Temple and Schur bounds for Fe₄ as a cubane

All 4 sites are Fe³⁺ (s = 5/2). H = Σ J Sᵢ·Sⱼ over 6 bonds (model values, cm⁻¹):
J = 80 on 1–3
J = 70 on 3–4
J = 60 on 1–2, 1–4, 2–3, 2–4
Bound E(S), the lowest energy of total spin S, and find the ground state's spin.

Bounds are rounded outwards (lower ones down, upper ones up), and the squared elements w and the terms of Schur's sum are rounded up. Errors and differences come from the printed numbers.

With S(…) summing spins, H is H₀ = 60 S₁·S₄ + 70 S(1,4)·S₃ + 60 S(1,3,4)·S₂ plus V = 10 S₁·S₃. If S(1,4) and S(1,3,4) have spins a and b, H₀ has Kambe's levels ε = −5 a(a+1) + 5 b(b+1) + 30 S(S+1) − 1093.75. Also 10 S₁·S₃ ≥ −10×(5/2)×(5/2 + 1) = −87.5.

By Weyl, a sector's nth level is at least its nth ε − 87.5; ρ is this bound for n = 2. Its first Kambe state has ⟨H⟩ = η ≥ E, where each bond of V adds J × projection factors × the dot product of the groups it joins. V's squared elements w to other states follow from 6j symbols, and only nonzero ones are listed. Temple gives E ≥ η − Σw/(ρ − η) if η < ρ. The Schur complement gives E ≥ L if L < ρ and Σ w/(ε − 87.5 − L) ≤ η − L.

S = 0, 6 multiplets: (a, b) = (5, 5/2) at ε = −1200, (4, 5/2) at −1150, (3, 5/2) at −1110, (2, 5/2) at −1080, …
  η = −1200 + 10×(1/2)×(−15) = −1275, and ρ = −1237.5.
  To (4, 5/2) at −1150: w = 10²×275/144 < 191
  Temple: E ≥ −1275 − 191/37.5 ≥ −1280.10.
  Schur: L = −1279.55 works, as 191/42.05 ≤ 4.543 ≤ 4.55.

S = 1, 15 multiplets: (a, b) = (5, 5/2) at ε = −1140, (4, 3/2) at −1115, (5, 7/2) at −1105, (4, 5/2) at −1090, …
  η = −1140 + 10×(1/2)×(−15) = −1215, and ρ = −1202.5.
  To (4, 5/2) at −1090: w = 10²×275/144 < 191
  Temple: E ≥ −1215 − 191/12.5 ≥ −1230.28, worse than Weyl's −1227.5.
  Schur: L = −1219.55 works, as 191/42.05 ≤ 4.543 ≤ 4.55.

Diagonalization certifies −1277.6242 ≤ E(0) ≤ −1277.6241. Errors from that upper end, relative to η − E ≈ −1275 + 1277.6241 = 2.6241, with Schur and Ritz keeping the lowest Kambe states exactly:
  Weyl: ≥ −1287.5 (376%)
  Temple: ≥ −1280.10 (94%)
  1 state: ≥ −1279.55 (73%), ≤ −1275 (100%)
  2 states: ≥ −1277.74 (4.4%), ≤ −1277.46 (6.3%)
  3 states: ≥ −1277.6294 (0.20%), ≤ −1277.6159 (0.31%)
  5 states: ≥ −1277.6243 (<0.01%), ≤ −1277.6241 (<0.01%)
Second-order perturbation theory, −1275 − 191/50 ≈ −1278.82, is too low by 46% of η − E.

For other spins Weyl gives E(2) ≥ −1107.5 from (5, 5/2), E(3) ≥ −927.5 from (5, 5/2), E(4) ≥ −687.5 from (5, 5/2), and no less for the rest. So S = 0 is lowest, by between −1219.55 + 1277.6241 = 58.0741 and −1215 + 1277.6242 = 62.6242 cm⁻¹.